Casimir bounds for spins 1 on a 12-site fragment of the honeycomb lattice

All 12 sites have spin s = 1. H = Σ J Sᵢ·Sⱼ over 12 bonds:
J = 2 on 8–9, 9–12, 10–11
J = 1 on 1–3, 2–4, 3–4, 3–6, 4–7, 5–6, 5–9, 6–10, 7–11
Bound E₀, the lowest of its 531,441 energies, by splitting H into solvable pieces.

Bounds are rounded outwards (lower ones down, upper ones up). Gaps, the slack and its shares come from the printed numbers.

If H is a sum of pieces, E₀ is at least the sum of their lowest eigenvalues. S(A) sums the spins on the sites A, so S(A)² = Σ s(s+1) + 2Σ Sᵢ·Sⱼ. Two such spins of sizes a and b, coupled to c (written a ⊗ b → c), have S(A)·S(B) = [c(c+1) − a(a+1) − b(b+1)]/2. Images are under (8 12).

Minimizing each bond, E₀ ≥ −9×1×(1 + 1) − 3×2×1×(1 + 1) = −30. That would need S₃·S(1,4,6) = −3×2 = −6, below its minimum −4.

A star is a site with some of its neighbours. A linear program shares the couplings among stars:
  S₄·S(2,3,7) ≥ −1×(3 + 1) = −4
  S₃·S(1,6) ≥ −1×(2 + 1) = −3
  S₅·S(6,9) ≥ −1×(2 + 1) = −3
  2 S₉·S(8,12) ≥ −2×1×(2 + 1) = −6
  S₁₀·S(6,11) ≥ −1×(2 + 1) = −3
  S₁₁·S(7,10) ≥ −1×(2 + 1) = −3
Pairs in several pieces get their full J: 2×1 = 2 on 10–11. So E₀ ≥ −4 − 3 − 3 − 6 − 3 − 3 = −22.

Any state's mean energy bounds E₀ from above. A collinear state with 2, 3, 5, 7, 8, 10, 12 down satisfies every bond and gives −3×2 − 9×1 = −15. In a coupled state Sᵢ acts as gᵢS(A) (projection theorem), with g = 1 at first. Joining A to B adds the energy K times the product S(A)·S(B), where K = Σ J gᵢgⱼ over the bonds between them:
  Align S(1,4) to 2: g = 1/2.
  Align S(2,3) to 2: g = 1/2.
  Align S(7,10) to 2: g = 1/2.
  Align S(8,12) to 2: g = 1/2.
  S(7,10) with S₁₁, 2 ⊗ 1 → 1: product (2 − 6 − 2)/2 = −3, K = 1×(1/2) + 2×(1/2) = 1.5, energy −4.5; g scales by (6 − 3)/2 = 3/2 and −1/2.
  S(2,3) with S(7,10,11), 2 ⊗ 1 → 3: product (12 − 6 − 2)/2 = 2, K = 0, energy 0; g scales by (6 + 2)/12 = 2/3 and 1/3.
  S(1,4) with S(2,3,7,10,11), 2 ⊗ 3 → 1: product (2 − 6 − 12)/2 = −8, K = 3×1×(1/3)×(1/2) + 1×(1/4)×(1/2) = 0.625, energy −5; g scales by (6 − 8)/2 = −1 and 2.
  S(1,2,3,4,7,10,11) with S₅, 1 ⊗ 1 → 2: product (6 − 2 − 2)/2 = 1, K = 0, energy 0; g scales by 1/2 and 1/2.
  S(1…5,7,10,11) with S₆, 2 ⊗ 1 → 1: product (2 − 6 − 2)/2 = −3, K = 1×(1/3) + 1×(1/2) + 1×(1/4) = 13/12, energy −3.25; g scales by (6 − 3)/2 = 3/2 and −1/2.
  S(8,12) with S₉, 2 ⊗ 1 → 1: product (2 − 6 − 2)/2 = −3, K = 2×2×(1/2) = 2, energy −6; g scales by (6 − 3)/2 = 3/2 and −1/2.
  S(1…7,10,11) with S(8,9,12), 1 ⊗ 1 → 2: product (6 − 2 − 2)/2 = 1, K = 1×(−1/2)×(3/4) = −0.375, energy −0.375.
So E₀ ≤ −4.5 − 5 − 3.25 − 6 − 0.375 = −19.125, with S = 2.

method | certified E₀ | relative gap to −20.203
12 bonds | ≥ −30.000 | 48%
+ 20 stars | ≥ −22.000 | 8.9%
+ mixtures of S(A)², S(B)², S(A)·S(B) on pairs, ≤ 6 connected sites, stars or bicliques (0.4 s) | ≥ −22.000 | 8.9%
SDP, ⟨O†O⟩ ≥ 0 for O linear in the spins (56 moments, <0.1 s) | ≥ −30.001 | 48%
SDP, O quadratic (1707 moments, 3 s) | ≥ −20.339 | 0.67%
collinear | ≤ −15.000 | 26%
coupled | ≤ −19.125 | 5.3%
matrix-product state (80 multiplets kept, S = 2, 2 s) | ≤ −20.203 | 0

Uncertified ⟨Sᵢ·Sⱼ⟩, averaged over images, in the matrix-product state (coupled state in brackets): −1.549 (−1.333) on 1–3, −1.458 (−1.333) on 2–4, −1.071 (−1.333) on 3–4, −1.120 (−1.000) on 3–6, −1.292 (−1.000) on 4–7, −1.391 (−1.500) on 5–6, −0.932 (−0.375) on 5–9, −1.104 (−0.750) on 6–10, −1.221 (−1.500) on 7–11, −1.450 (−1.500) on 8–9, −1.634 (−1.500) on 10–11. The last split's slack, −20.203 + 22 = 1.797, divides among its pieces by how far their means in that state (from unrounded correlations) exceed their minima:
piece | mean | minimum | share with images
S₅·S(6,9) | −2.32 | −3 | 38%
S₃·S(1,6) | −2.67 | −3 | 18%
S₁₀·S(6,11) | −2.74 | −3 | 14%
2 S₉·S(8,12) | −5.80 | −6 | 11%
S₄·S(2,3,7) | −3.82 | −4 | 10%
S₁₁·S(7,10) | −2.855 | −3 | 8%
Rounding makes the shares total 99%.